Weighted cluster bounds for the t–Jz model on a branched chain with four sites per cell at n = 1/2

Spin-½ electrons move on an infinite one-dimensional lattice with sites A, B, C and D in each cell, and the operators c are projected so that no site is doubly occupied. Each cell's bonds, with the far end's cell offset in brackets, are of three types:
  α: A–B, A–D
  β: A–C
  γ: C–C(1)
Coordination numbers are 3 for A and C, and 1 for B and D.

  H = Σ_bonds [−t T_ij + Jz(Sᶻ_i Sᶻ_j − (1/4) n_i n_j)],

with T_ij = Σ_σ (c†_iσ c_jσ + h.c.), n_i = n_i↑ + n_i↓ and S_i the spin at i. Here t = 1 and Jz = 0.4. There are n = 1/2 electrons per site, or 2 per cell, with any magnetization, and e is the ground-state energy per site. How well do clusters of 2 to 10 sites bound e from below?

Bounds are rounded outwards (lower ones down, upper ones up). Unless stated otherwise, gaps and percentages come from the printed numbers.

Single bonds. First write H as a sum of two-site operators h.
  α, 2 per cell (1 = A, 2 = B): h = −T_12 + 0.4 Sᶻ_1 Sᶻ_2 − 0.1 n_1 n_2. With N = 0 to 2 electrons the lowest levels are 0, −1 and −0.2.
  β, 1 per cell (1 = A, 2 = C): the same h as α.
  γ, 1 per cell (1 = C, 2 = C): the same h as α.
The minima add, so e ≥ [2 × (−1) − 1 − 1]/4 = −1.0000.

Upper bounds come from trial states. Uncorrelated sites, filled at random, have energy −0.025. A Fermi sea with one fixed spin direction on each site (a net spin of 0.25 per site) gives e ≤ −0.5783. Matrix-product states of bond dimension 16, 40 and 100 give e ≤ −0.6133, −0.6194 and −0.6199. A gap is the distance from a lower bound to −0.6199, relative to the energy −0.025 + 0.6199 = 0.5949 gained over the uncorrelated sites.

Anderson's clusters. Averaging a ground state over the lattice's symmetries keeps its energy and gives equivalent terms equal means. The equivalent sites are B ~ D. So if a cluster operator h has the same total coefficient, for each type of term, as one cell of H − μ Σ n_i, then 4e − 2μ = ⟨h⟩, which is at least the lowest level λ of h over all sectors of particle number and Sᶻ. Each bound has its own best μ, and a cluster's means refer to a mixture of the lowest states of h with the right density. Several clusters (I, II, …) may share h, and then their λ add. In equal sharing, each of them counts once for every symmetric copy that it has per cell. The table gives the lower bound on e when each total is shared equally, and when the shares are optimized. Sites are named by position, so B1 is site B of cell 1.
row | sites | shape | bonds | largest sector | equal weights | optimized | gap | seconds
(a) | A0 B0 C0; A0 C0 C1 | path; path | 1α 1β; 1β 1γ | 6 | −0.8117 | −0.8067 | 31% | 0.1
(b) | A0 B0 C0 C1 | path | 1α 1β 1γ | 12 | −0.8064 | −0.8060 | 31% | 0.1
(c) | A0 B0 C0 D0 C1 | tree | 2α 1β 1γ | 30 | −0.6883 | −0.6882 | 11% | 0.1
(d) | A0 B0 C0 D0 A1 C1 | tree | 2α 2β 1γ | 90 | −0.6980 | −0.6874 | 11% | 0.2
(e) | C0 A1 B1 C1 D1 C2 | tree | 2α 1β 2γ | 90 | −0.6454 | −0.6448 | 4.2% | 0.2
(f) | A0 B0 C0 D0 A1 B1 C1 | tree | 3α 2β 1γ | 210 | −0.7125 | −0.6843 | 11% | 0.7
(g) | A0 C0 A1 B1 C1 D1 C2 | tree | 2α 2β 2γ | 210 | −0.6818 | −0.6420 | 3.7% | 0.8
(h) | A0 B0 C0 D0 A1 B1 C1 D1 | tree | 4α 2β 1γ | 560 | −0.6816 | −0.6816 | 10% | 0.5
(i) | C0 A1 B1 C1 D1 A2 C2 C3 | tree | 2α 2β 3γ | 560 | −0.6656 | −0.6383 | 3.1% | 3
(j) | A0 B0 C0 D0 A1 B1 C1 D1 C2 | tree | 4α 2β 2γ | 1680 | −0.6475 | −0.6389 | 3.2% | 6
(k) | A0 B0 C0 D0 A1 B1 C1 D1 A2 C2 | tree | 4α 3β 2γ | 4200 | −0.6632 | −0.6387 | 3.2% | 19
(l) | C0 A1 B1 C1 D1 A2 B2 C2 D2 C3 | tree | 4α 2β 3γ | 4200 | −0.6388 | −0.6304 | 1.8% | 11
With equal weights (d), (f), (g), (h), (i), (j) and (k) each lose to some smaller cluster. Optimized, (i) with 8 sites beats every equal-weight row.

Number the sites as listed, from 1. Row (a) has bonds α 12, β 13 in I and β 12, γ 23 in II. Its optimized weights, at μ = −0.08, round to
  h on I = −2 T_12 − 0.67 T_13 + 0.8 Sᶻ_1 Sᶻ_2 + 0.21 Sᶻ_1 Sᶻ_3 − 0.2 n_1 n_2 − 0.08 n_1 n_3 + 0.03 n_1 + 0.16 n_2 + 0.08 n_3.
  h on II = −0.33 T_12 − T_23 + 0.19 Sᶻ_1 Sᶻ_2 + 0.4 Sᶻ_2 Sᶻ_3 − 0.02 n_1 n_2 − 0.1 n_2 n_3 + 0.05 n_1 + 0.01 n_2 − 0.01 n_3.
With 0, 1, 2, … electrons the lowest levels are about 0.00, −2.019, −2.016, −0.26 on I; 0.00, −1.050, −1.049, −0.22 on II. The proved minima give e ≥ [−2.0193 − 1.0503 − 0.08 × 2]/4 = −0.8074. A separate certificate, not shown, has less rounded coefficients, and its own minima over all particle numbers give −0.8067.

Row (d) has bonds α 12 14, β 13 56, γ 36. Its optimized weights, at μ = −0.07, round to
  h = −2(T_12 + T_14)/2 − 0.91 T_13 − 0.09 T_56 − T_36 + 0.8(Sᶻ_1 Sᶻ_2 + Sᶻ_1 Sᶻ_4)/2 + 0.25 Sᶻ_1 Sᶻ_3 + 0.15 Sᶻ_5 Sᶻ_6 + 0.4 Sᶻ_3 Sᶻ_6 − 0.2(n_1 n_2 + n_1 n_4)/2 − 0.09 n_1 n_3 − 0.01 n_5 n_6 − 0.1 n_3 n_6 + 0.08 n_1 − 0.01 n_5 + 0.14(n_2 + n_4)/2 + 0.05 n_3 + 0.02 n_6.
The levels are about 0.00, −1.72, −2.56, −2.609, −2.610, −1.94, −0.52. The proved minimum gives e ≥ [−2.6102 − 0.07 × 2]/4 ≥ −0.6876. A separate certificate with less rounded coefficients gives −0.6874.

Row (e) has bonds α 23 25, β 24, γ 14 46. Its optimized weights, at μ = −0.05, round to
  h = −2(T_23 + T_25)/2 − T_24 − (T_14 + T_46)/2 + 0.8(Sᶻ_2 Sᶻ_3 + Sᶻ_2 Sᶻ_5)/2 + 0.4 Sᶻ_2 Sᶻ_4 + 0.4(Sᶻ_1 Sᶻ_4 + Sᶻ_4 Sᶻ_6)/2 − 0.2(n_2 n_3 + n_2 n_5)/2 − 0.1 n_2 n_4 − 0.1(n_1 n_4 + n_4 n_6)/2 + 0.05 n_2 + 0.1(n_3 + n_5)/2 − 0.05(n_1 + n_6)/2 + 0.1 n_4.
The levels are about 0.00, −1.73, −2.38, −2.479, −2.481, −1.96, −0.60. The proved minimum gives e ≥ [−2.4809 − 0.05 × 2]/4 ≥ −0.6453. A separate certificate with less rounded coefficients gives −0.6448.

Row (g) has bonds α 34 36, β 12 35, γ 25 57. In its certificate, at μ = −0.12, h is the sum over rows of the coefficient times the average of the operators.
operators | equal share | mean at equal shares (uncertified) | optimized coefficient, rounded
T_ij on β bonds, total −1:
  T_12 | 1/2 | 0.89 | −0.07
  T_35 | 1/2 | 0.34 | −0.93
T_ij on γ bonds, total −1:
  T_25 | 1/2 | 0.44 | −0.53
  T_57 | 1/2 | 0.80 | −0.47
Sᶻ_i Sᶻ_j on β bonds, total 0.4:
  Sᶻ_1 Sᶻ_2 | 1/2 | −0.01 | 0.04
  Sᶻ_3 Sᶻ_5 | 1/2 | −0.03 | 0.36
n_i n_j on β bonds, total −0.1:
  n_1 n_2 | 1/2 | 0.05 | −0.07
  n_3 n_5 | 1/2 | 0.26 | −0.03
Sᶻ_i Sᶻ_j on γ bonds, total 0.4:
  Sᶻ_2 Sᶻ_5 | 1/2 | −0.04 | 0.24
  Sᶻ_5 Sᶻ_7 | 1/2 | −0.01 | 0.16
n_i n_j on γ bonds, total −0.1:
  n_2 n_5 | 1/2 | 0.23 | −0.07
  n_5 n_7 | 1/2 | 0.10 | −0.03
n_i on A, total 0.12:
  n_1 | 1/2 | 0.48 | 0.04
  n_3 | 1/2 | 0.53 | 0.08
n_i on C, total 0.12:
  n_2 | 1/3 | 0.52 | 0.07
  n_5 | 1/3 | 0.53 | 0.05
  n_7 | 1/3 | 0.48 | 0
The terms that leave no choice add −2(T_34 + T_36)/2 + 0.8(Sᶻ_3 Sᶻ_4 + Sᶻ_3 Sᶻ_6)/2 − 0.2(n_3 n_4 + n_3 n_6)/2 + 0.24(n_4 + n_6)/2.
The levels are about 0.00, −1.66, −2.28, −2.328, −2.328, −2.27, −1.71, −0.32. The proved minimum gives e ≥ [−2.3282 − 0.12 × 2]/4 ≥ −0.6421. A separate certificate with less rounded coefficients gives −0.6420. Equal weights let ⟨T_12⟩ exceed ⟨T_35⟩ by 0.55, and the optimum brings both to about 0.50.

Reweighting (g) gains 0.0398, or 64% of its gap at equal weights. By the unrounded bounds of separate runs, reweighting only T_ij gives 97% of that gain, only n_i n_j gives 39%, only Sᶻ_i Sᶻ_j gives 9% and only n_i gives 2%. Reweighting all but T_ij gives 76%, all but n_i n_j gives over 99%, all but Sᶻ_i Sᶻ_j gives 99% and all but n_i gives over 99%.

The gap 0.0221 of (g) splits among the terms of H by the difference of their uncertified means:
term | coefficient per site | mean in the bound | in the best trial state | part of the gap
T_ij on α bonds | −0.5 | 0.663 | 0.671 | −0.004
T_ij on γ bonds | −0.25 | 0.618 | 0.513 | 0.026
Sᶻ_i Sᶻ_j on α bonds | 0.2 | −0.035 | −0.037 | −0.0004
Sᶻ_i Sᶻ_j on β bonds | 0.1 | −0.024 | −0.034 | −0.001
Sᶻ_i Sᶻ_j on γ bonds | 0.1 | −0.033 | −0.014 | 0.002
n_i n_j on γ bonds | −0.025 | 0.187 | 0.210 | −0.001
Three smaller terms, not listed, make up −0.00001.

Result: −0.6304 ≤ e ≤ −0.6199, a gap of 1.8%. The lower bound comes from row (l), by a separate certificate that is not shown. The best mean-field energy found, −0.5783, is too high by 0.0416 to 0.0521.